Certified correlations of a spin-½ Heisenberg strip with three sites, two triangles and two pentagons per cell

Each cell n ∈ ℤ has spins aₙ, bₙ and cₙ of length ½ (ħ = 1), and

H = Σₙ [−aₙ·bₙ − aₙ·aₙ₊₁ − aₙ·bₙ₊₁ − bₙ·aₙ₊₁ + bₙ·cₙ − cₙ·cₙ₊₁].

Bound the mean of O = cₙ·cₙ₊₁, averaged over n, in every ground state, and then other correlations.

Bounds, including those on probabilities, are rounded outwards (lower ones down, upper ones up). Widths and probabilities come from the printed bounds.

The spectrum of O runs from −0.75 to 0.25. A matrix-product state of bond dimension χ = 48 has energy at most U = −1.6378 per cell. A ground state of H is a trial state for H + tΣₙO, so if that operator's energy is at least L(t), then t⟨O⟩ ≥ L(t) − U.

For t = 1, that operator is the sum of the translates of

K = −0.3 a₁·b₁ − 0.7 a₂·b₂ − 0.1 a₁·a₂ − 0.9 a₂·a₃ − a₁·b₂ − 0.3 b₁·a₂ − 0.7 b₂·a₃ + 0.2 b₁·c₁ + 0.8 b₂·c₂.

The sectors of K begin at −1.060 for total spin ½, −1.472 for 3/2, −1.326 for 5/2 and −0.75 for 7/2. So ⟨O⟩ ≥ (−1.472 + 1.6378)/1 ≥ 0.165.

Averaged over translations, any state's density matrix on the consecutive sites a₁, b₁, c₁, a₂, b₂, c₂, a₃, b₃, c₃, a₄, b₄ (written a₁…b₄) has equal marginals on its first and last eight spins. Minimizing the energy over all such matrices, at round values of t picked with hindsight from the optimization below, gives:

t | L(t) | ⟨O⟩
−5 | −2.847 | ≤ 0.242
−2 | −2.115 | ≤ 0.239
−1 | −1.878 | ≤ 0.241
0.5 | −1.547 | ≥ 0.181
1 | −1.455 | ≥ 0.182
2 | −1.589 | ≥ 0.024

With t optimized for each side, and shown rounded, the interval closes as follows. Each row rests on separate certificates, which are not printed. At infinite t, H drops out, which leaves a bound on O alone, such as an end of its spectrum. Widths are fractions of the operator's spectral range.

best cluster tried of each length, by L(0) | L(0) | best t (lower, upper) | ⟨O⟩ | width | time
a₁…c₂ | −1.697 | 1.15, −∞ | 0.147 to 0.25 | 10% | 0.06 s
a₁…a₃ | −1.676 | 1.03, −11 | 0.168 to 0.25 | 8.2% | 0.07 s
a₁…b₃ | −1.665 | 0.95, −3.6 | 0.173 to 0.246 | 7.3% | 0.1 s
c₁…b₄ | −1.665 | 0.95, −3.6 | 0.173 to 0.246 | 7.3% | 0.2 s
a₁…a₄ | −1.656 | 0.799, −2.2 | 0.181 to 0.242 | 6.1% | 0.6 s
a₁…b₄ | −1.652 | 0.75, −1.7 | 0.185 to 0.239 | 5.4% | 2 s

Without any U, a₁…b₄ allows −0.501 to 0.25; with U = −1.49999 (χ = 1), 0.073 to 0.25; with U = −1.609 (χ = 2), 0.155 to 0.248; with U = −1.6306 (χ = 4), 0.176 to 0.242.

The same method bounds other means. The last two columns, from the density matrix that gives L(0) and from the trial state, are uncertified.

operator | spectral range | proved on a₁…b₄ | width | at L(0) | trial state
aₙ·bₙ | 1 | 0.216 to 0.247 | 3.1% | 0.235 | 0.235
aₙ·aₙ₊₁ | 1 | 0.2404 to 0.25 | 0.96% | 0.2496 | 0.2475
aₙ·bₙ₊₁ | 1 | 0.212 to 0.246 | 3.4% | 0.234 | 0.230
bₙ·cₙ | 1 | −0.544 to −0.417 | 13% | −0.482 | −0.483
cₙ·cₙ₊₁ | 1 | 0.185 to 0.239 | 5.4% | 0.217 | 0.212
cₙ·aₙ₊₁ | 1 | −0.340 to −0.223 | 12% | −0.282 | −0.273
aₙ·cₙ | 1 | −0.346 to −0.232 | 11% | −0.289 | −0.287
cₙ·bₙ₊₁ | 1 | −0.314 to −0.187 | 13% | −0.250 | −0.242
bₙ·bₙ₊₁ | 1 | 0.186 to 0.239 | 5.3% | 0.218 | 0.214

These averages over n have consequences. The spins bₙ and cₙ are entangled for at least some n, as −0.417 < −0.25, the limit for separable states, and form a singlet with mean probability 66.7 to 79.4%.